Lowest level of a quantum-well structure with 250 meV barriers

In this cross-section the outer rectangles reach to infinity. The inner columns are 3, 8 and 5 nm wide, and the inner rows, from the top, 5 and 3 nm high.

  1   [2]   3    4    5
  6   [7]  [8]  [9]  10
 11  [12] [13] [14] [15]
 16   17   18  [19]  20

Brackets mark the well material, with V = 0 and effective mass m = 0.067. Elsewhere V = 250 meV and m = 0.092. Bound the lowest level E of −∇·c∇ + V in the plane, where c = (38.1/m) meV·nm², and its binding energy below the continuum of the quantum wells. Where is the coarse lower bound's slack?

Bounds, including those on the binding energy, are rounded outwards (lower ones down, upper ones up). Gaps and binding energies come from the printed bounds.

In meV and nm, c = 568.7 in the well and 414.1 outside. Motion along any one column or row costs at least that line's one-dimensional lowest level ε.

line | well widths | ε ≥
column 1, 6, 11, 16 | no well | 250
column 2, 7, 12, 17 | unbounded | 0
column 3, 8, 13, 18 | 8 nm | 41.9
column 4, 9, 14, 19 | unbounded | 0
column 5, 10, 15, 20 | 3 nm | 125.4
row 1, 2, 3, 4, 5 | 3 nm | 125.4
row 6, 7, 8, 9, 10 | 16 nm | 14.6
row 11, 12, 13, 14, 15 | unbounded | 0
row 16, 17, 18, 19, 20 | 5 nm | 75.8

The outermost lines put the continuum's edge between 75.8005 and 75.8006. With ε as the potential along the other axis, and the smaller c throughout, the adiabatic bound is E ≥ 34.4 by columns and 34.3 by rows. Hard walls around a 16×8 nm rectangle give E ≤ 568.7×5π²/256 ≤ 109.7, too high to show binding.

Hersch's method gives each shared border its own number p, and adds p∫ψ² over that border to the energy on one side and −p∫ψ² on the other, which changes nothing in total. Each rectangle then separates into intervals with these Robin coefficients at their ends (c∂ψ/∂n + pψ = 0), and E is at least the lowest rectangle's level. The table gives each interval's two coefficients and its ground state, with rounded constants and coordinates measured within the rectangle, and adds up the exact levels, each rounded down.

rectangle | x ends: ground state | y ends: ground state | level ≥
1 | (open, −278): exp(0.671x) | (−76, open): exp(−0.184y) | 250 − 186.7 − 14.0 = 49.3
2 | (278, 52): cos(0.381x − 0.91) | (−138, open): exp(−0.243y) | 82.6 − 33.5 = 49.1
3 | (−52, −10): cosh(0.157(8−x) − 0.16) | (−280, open): exp(−0.676y) | 250 − 10.2 − 189.4 = 50.4
4 | (10, 246): sin(0.253(5−x) + 0.40) | (−306, open): exp(−0.739y) | 250 + 26.4 − 226.2 = 50.2
5 | (−246, open): exp(−0.594x) | (−150, open): exp(−0.362y) | 250 − 146.2 − 54.4 = 49.4
6 | (open, −302): exp(0.729x) | (40, 76): cos(0.221y − 0.41) | 250 − 220.3 + 20.2 = 49.9
7 | (302, −88): sin(0.177x + 0.32) | (50, 138): cos(0.233y − 0.36) | 17.7 + 30.9 = 48.6
8 | (88, 22): cos(0.139x − 0.84) | (30, 280): sin(0.258(5−y) + 0.48) | 10.9 + 37.8 = 48.7
9 | (−22, 240): sin(0.189(5−x) + 0.42) | (−8, 306): sin(0.223(5−y) + 0.39) | 20.4 + 28.2 = 48.6
10 | (−240, open): exp(−0.580x) | (−158, 150): cosh(0.382(5−y) + 1.8) | 250 − 139.1 − 60.5 = 50.4
11 | (open, −304): exp(0.734x) | (188, −40): sin(0.234y + 0.48) | 250 − 223.2 + 22.7 = 49.5
12 | (304, −106): sin(0.110x + 0.20) | (334, −50): sin(0.275y + 0.44) | 6.9 + 42.8 = 49.7
13 | (106, −6): sin(0.116x + 0.56) | (240, −30): sin(0.270y + 0.57) | 7.5 + 41.3 = 48.8
14 | (6, 150): cos(0.197x − 0.054) | (82, 8): cos(0.217y − 0.59) | 22.0 + 26.7 = 48.7
15 | (−150, open): exp(−0.264x) | (144, 158): cos(0.395y − 0.57) | −39.6 + 88.5 = 48.9
16 | (open, −218): exp(0.526x) | (open, −188): exp(0.454y) | 250 − 114.8 − 85.4 = 49.8
17 | (218, 56): cos(0.410x − 0.91) | (open, −334): exp(0.807y) | 250 + 69.4 − 269.4 = 50.0
18 | (−56, −158): cosh(0.385x − 0.37) | (open, −240): exp(0.580y) | 250 − 61.4 − 139.1 = 49.5
19 | (158, 250): cos(0.327x − 0.70) | (open, −82): exp(0.144y) | 60.8 − 11.9 = 48.9
20 | (−250, open): exp(−0.604x) | (open, −144): exp(0.348y) | 250 − 151.0 − 50.1 = 48.9

Hence E ≥ 48.6, set by rectangles 7 and 9. Subdividing tightens this. Each row below uses the optimal p on its grid for the lower bound, and Rayleigh–Ritz with piecewise biquadratic functions for the upper one. Those end in exponential tails.

parts per inner side | per open side | numbers p | lower | upper | gap/binding | time
1 | 1 | 31 | 48.92 | 55.84 | 27% | 5 ms
2 | 2 | 142 | 50.13 | 50.96 | 3.3% | 20 ms
4 | 4 | 604 | 50.43 | 50.60 | 0.67% | 40 ms
8 | 8 | 2488 | 50.534 | 50.574 | 0.16% | 0.2 s
16 | 17 | 10676 | 50.5617 | 50.5716 | 0.039% | 1.1 s

It binds by 25.2289 to 25.2389 meV (the table divides by the first), where the adiabatic bound allows 41.5 and the certificate 27.3.

With undivided rectangles, the best p makes all 20 levels equal, and their Lagrange multipliers act as probabilities. On the best trial state the 20 inequalities have a total slack of 50.5716 − 48.92 ≈ 1.7. The shares, uncertified, are:

rectangle | multiplier | trial probability | slack
8 | 32.2% | 34.2% | 2.9%
13 | 17.3% | 18.0% | 7.2%
9 | 13.9% | 15.0% | 3.2%
14 | 12.0% | 11.9% | 7.3%
19 | 10.7% | 7.3% | 14.0%
7 | 3.6% | 3.7% | 1.8%
18 | 2.2% | 2.3% | 36.9%
12 | 1.3% | 1.6% | 0.4%
15 | 2.1% | 1.5% | 4.2%
3 | 1.4% | 1.5% | 5.3%
10 | 0.7% | 0.8% | 6.6%
20 | 0.8% | 0.6% | 4.8%
2 | 0.8% | 0.5% | 2.5%
4 | 0.4% | 0.5% | 0.4%
17 | 0.1% | 0.1% | 1.9%
the other five together | 0.5% | 0.5% | 0.6%